Four particles on a line with contact forces, of masses 1, 1, 3 and 9

In the 1D continuum (ħ = 1), four particles with masses 1, 1, 3 and 9 have
H = p₁²/2 + p₂²/2 + p₃²/6 + p₄²/18 − 3δ(x₁₂) − 3δ(x₁₃) − 2δ(x₁₄) − 3δ(x₂₃) − 2δ(x₂₄) − 6δ(x₃₄).
E is the bottom of the spectrum at zero total momentum, with no exchange symmetry imposed. Here xᵢⱼ = xᵢ − xⱼ.

Final and intermediate bounds are rounded outwards (lower ones down, upper ones up). Percentage gaps come from the printed bounds.

1. Pairs. If the momentum k is conjugate to a separation x, the lowest level of ak² − gδ(x) is −g²/(4a). A sum of such terms is at least the sum of their minima, and repulsions can be dropped. If each particle splits its kinetic energy equally among its pairs, they get a = 1/3, 2/9, 5/27, 2/9, 5/27, 2/27, and E ≥ −(9/(1/3) + 2·9/(2/9) + 2·4/(5/27) + 36/(2/27))/4 = −159.3.

2. Local energy. The kinks of ψ = exp(−0.15(10|x₁₂| + 15|x₁₃| + 12|x₁₄| + 15|x₂₃| + 12|x₂₄| + 90|x₃₄|)) cancel every δ. With the particles in a given order, ψ decays along each gap at a rate that sums the coefficients across it. Let Q = Σ (change of rate at a particle)²/(its mass). With rates in units of 0.15, Hψ/ψ = −(9/800)Q. Up to symmetry the orders are
1234: rates 37, 54, 114; Q = 37² + 17² + 60²/3 + 114²/9 = 4302
1243: rates 37, 54, 120; Q = 37² + 17² + 66²/9 + 120²/3 = 6942
1324: rates 37, 127, 114; Q = 37² + 90²/3 + 13² + 114²/9 = 5682
1342: rates 37, 127, 37; Q = 37² + 90²/3 + 90²/9 + 37² = 6338
1423: rates 37, 127, 120; Q = 37² + 90²/9 + 7² + 120²/3 = 7118
3124: rates 120, 127, 114; Q = 120²/3 + 7² + 13² + 114²/9 = 6462
By Barta's inequality the worst order, 1423, gives E ≥ −(9/800)·7118 ≥ −80.08.

3. The same ψ as a trial state. An order's weight is its relative multiplicity (1 unless marked) over the product of its rates:
Σ weights = 1/227772 + 1/239760 + 1/535686 + 1/173863 + 1/563880 + 1/1737360 ≤ 0.000018529,
Σ weights·Q = 4302/227772 + 6942/239760 + 5682/535686 + 6338/173863 + 7118/563880 + 6462/1737360 ≥ 0.11124,
so E ≤ −(9/800)·0.11124/0.000018529 ≤ −67.54.

Result: −80.08 ≤ E ≤ −67.54. Relative to the trial state's total binding, 67.54, the gaps are 136% (equal shares) and 18.6% (local energy). Orders equivalent to 1423 hold 9.6% of ψ², and those equivalent to 1342, with the largest weight, hold 31.0%.

The same argument bounds each pair of fragments. Their largest Q add up to one of these values, each shown for one split:
234 and 1: 27² + 78²/9 + 105²/3 = 5080
124 and 3: 22² + 22² = 968
123 and 4: 25² + 25² = 1250
34 and 12: 90²/3 + 90²/9 + 10² + 10² = 3800
24 and 13: 12² + 12²/9 + 15² + 15²/3 = 460
So the break-up threshold is at least −(9/800)·5080 = −57.15, and the cluster is bound by at least 10.39.

Second case. Four particles with masses 1, 1, 3 and 9 have
H = p₁²/2 + p₂²/2 + p₃²/6 + p₄²/18 − δ(x₁₂) − 6δ(x₁₃) − 2δ(x₁₄) − 6δ(x₂₃) − 2δ(x₂₄) − 2δ(x₃₄).

1. Pairs. If each particle splits its kinetic energy equally among its pairs, they get a = 1/3, 2/9, 5/27, 2/9, 5/27, 2/27, and E ≥ −(1/(1/3) + 2·36/(2/9) + 2·4/(5/27) + 4/(2/27))/4 = −106.05.

2. Local energy. The kinks of ψ = exp(−0.1(5|x₁₂| + 45|x₁₃| + 18|x₁₄| + 45|x₂₃| + 18|x₂₄| + 45|x₃₄|)) cancel every δ. With rates in units of 0.1, Hψ/ψ = −0.005Q. Up to symmetry the orders are
1234: rates 68, 126, 81; Q = 68² + 58² + 45²/3 + 81²/9 = 9392
1243: rates 68, 126, 135; Q = 68² + 58² + 9²/9 + 135²/3 = 14072
1324: rates 68, 113, 81; Q = 68² + 45²/3 + 32² + 81²/9 = 7052
1342: rates 68, 113, 68; Q = 68² + 45²/3 + 45²/9 + 68² = 10148
1423: rates 68, 113, 135; Q = 68² + 45²/9 + 22² + 135²/3 = 11408
3124: rates 135, 113, 81; Q = 135²/3 + 22² + 32² + 81²/9 = 8312
By Barta's inequality the worst order, 1243, gives E ≥ −0.005·14072 = −70.36.

3. The same ψ as a trial state.
Σ weights = 1/694008 + 1/1156680 + 1/622404 + 1/522512 + 1/1037340 + 1/1235655 ≤ 0.0000075993,
Σ weights·Q = 9392/694008 + 14072/1156680 + 7052/622404 + 10148/522512 + 11408/1037340 + 8312/1235655 ≥ 0.074174,
so E ≤ −0.005·0.074174/0.0000075993 ≤ −48.80.

Result: −70.36 ≤ E ≤ −48.80. Relative to the trial state's total binding, 48.80, the gaps are 117% (equal shares) and 44.2% (local energy). Orders equivalent to 1243 hold 11.4% of ψ², and those equivalent to 1342, with the largest weight, hold 25.2%.

The same argument bounds each pair of fragments. Their largest Q add up to one of these values, each shown for one split:
234 and 1: 63² + 27²/9 + 90²/3 = 6750
124 and 3: 23² + 23² = 1058
123 and 4: 50² + 40² + 90²/3 = 6800
34 and 12: 45²/3 + 45²/9 + 5² + 5² = 950
24 and 13: 18² + 18²/9 + 45² + 45²/3 = 3060
So the break-up threshold is at least −0.005·6800 = −34, and the cluster is bound by at least 14.8.